Bounds on the magnetization curve of the mixed-spin (1, 1/2) Heisenberg antiferromagnet on the two-sublattice diamond lattice

Spins 1 (A sites) and 1/2 (B sites) sit on the infinite diamond lattice. Its 3D cell has two sites (A, B), and B(1,0,0) is B shifted by (1,0,0) cells. Each cell's four bonds are equivalent, with J = 1: A–B, A–B(1,0,0), A–B(0,1,0), A–B(0,0,−1).
H = Σ J Sᵢ·Sⱼ − h Σ Sᶻᵢ counts each bond once, with ħ = 1. Bound the ground-state energy per site e at every h ≥ 0, and the field h* at which all spins become polarized.

Decimal bounds and ranges are rounded outwards (lower ends down, upper ends up). Gaps come from the rounded bounds.

Let c be the mean of ⟨S·S⟩ over the bonds, and m that of ⟨Sᶻ⟩, which by site letter is m = (1/2)m(A) + (1/2)m(B). Then e = 2c − hm. A piece with total spin T has Tᶻ ≤ T, so any rising line under its levels, plotted against T, is an operator inequality in Tᶻ. Averaged over the piece's symmetry copies, it holds for these means in any state. S₁, S₂, … are a piece's spins as listed, and a sum of spins shares its letter with its quantum number.

The bond B–A has levels −1, 1/2 at T = 1/2, 3/2, so c ≥ max[−1, (3/2)m(A) + (3/2)m(B) − 7/4].
(a) On the four-arm star {B, A, A(−1,0,0), A(0,−1,0), A(0,0,1)}, K = S₂+S₃+S₄+S₅ and T = S₁+K give S₁·K = (1/2)T(T+1) − (1/2)K(K+1) − 3/8. Its lowest level for each T is −1, −3/2, −2, −5/2, 2 at T = 1/2, 3/2, 5/2, 7/2, 9/2, and Tᶻ averages to 4m(A) + m(B). So
  4c ≥ max[−5/2, 18m(A) + (9/2)m(B) − 73/4].

Minimizing e under these, with c ≤ 1/2, |m(A)| ≤ 1 and |m(B)| ≤ 1/2, gives a broken line:
h | optimal c | optimal m(A), m(B) | e ≥
0 to 6 | −5/8 | 1/4, 1/2 | −5/4 − (3/8)h
above 6 | 1/2 | 1, 1/2 | 1 − (3/4)h
As e is concave in h, and its slope is at least −3/4, only the corners need proof, each by a positive combination of the inequalities:
  h = 0: e = 2c ≥ −5/4
  h = 6: e = (2c − 3m(A) − 3m(B)) ≥ −7/2

Trial states give upper bounds. In the cone state the spins have azimuth 0° at A, 180° at B in every cell, and one polar angle θ. So e ≤ −sin²θ + cos²θ − (3/4)h cos θ, which is least at cos θ = (3/16)h, up to 1.
State 1 has A down and the rest up: c = −1/2 and m = −1/4, so e ≤ −1 + (1/4)h.
State 2 has B down and the rest up: c = −1/2 and m = 1/4, so e ≤ −1 − (1/4)h.
State 3 has all spins up: c = 1/2 and m = 3/4, so e ≤ 1 − (3/4)h.

The pieces are added one at a time below. Gaps are relative to 1.000, the size of the trial energy at h = 0. The last column is what the inequalities allow once e is at most the trial energy, before that is rounded.
h | e ≥ from bonds | with (a) | e ≤ | gap | m over its saturated value
0 | −2.000 | −1.250 | −1.000 (state 1) | 25% | ≤ 0.56
1 | −2.250 | −1.625 | −1.250 (state 2) | 38% | ≤ 0.60
2 | −2.500 | −2.000 | −1.500 (state 2) | 50% | 0.16 to 0.67
3 | −2.750 | −2.375 | −1.750 (state 2) | 63% | 0.22 to 0.78
4 | −3.000 | −2.750 | −2.125 (cone) | 63% | 0.29 to 0.92
5 | −3.250 | −3.125 | −2.757 (cone) | 37% | 0.40 to 0.99

Above h = 6 the lower bound equals the polarized state's energy, so h* ≤ 6. The cone is lower than that state up to h = 16/3. Small tilts εu, with u = −1, 2 on A, B, do better. As Σ(uᵢ − uⱼ)² is 36, they change a cell's energy by ε²/2 times hΣSᵢuᵢ² − ΣJSᵢSⱼ(uᵢ − uⱼ)² = 3h − 18, which is negative for h < 6. So h* = 6 exactly.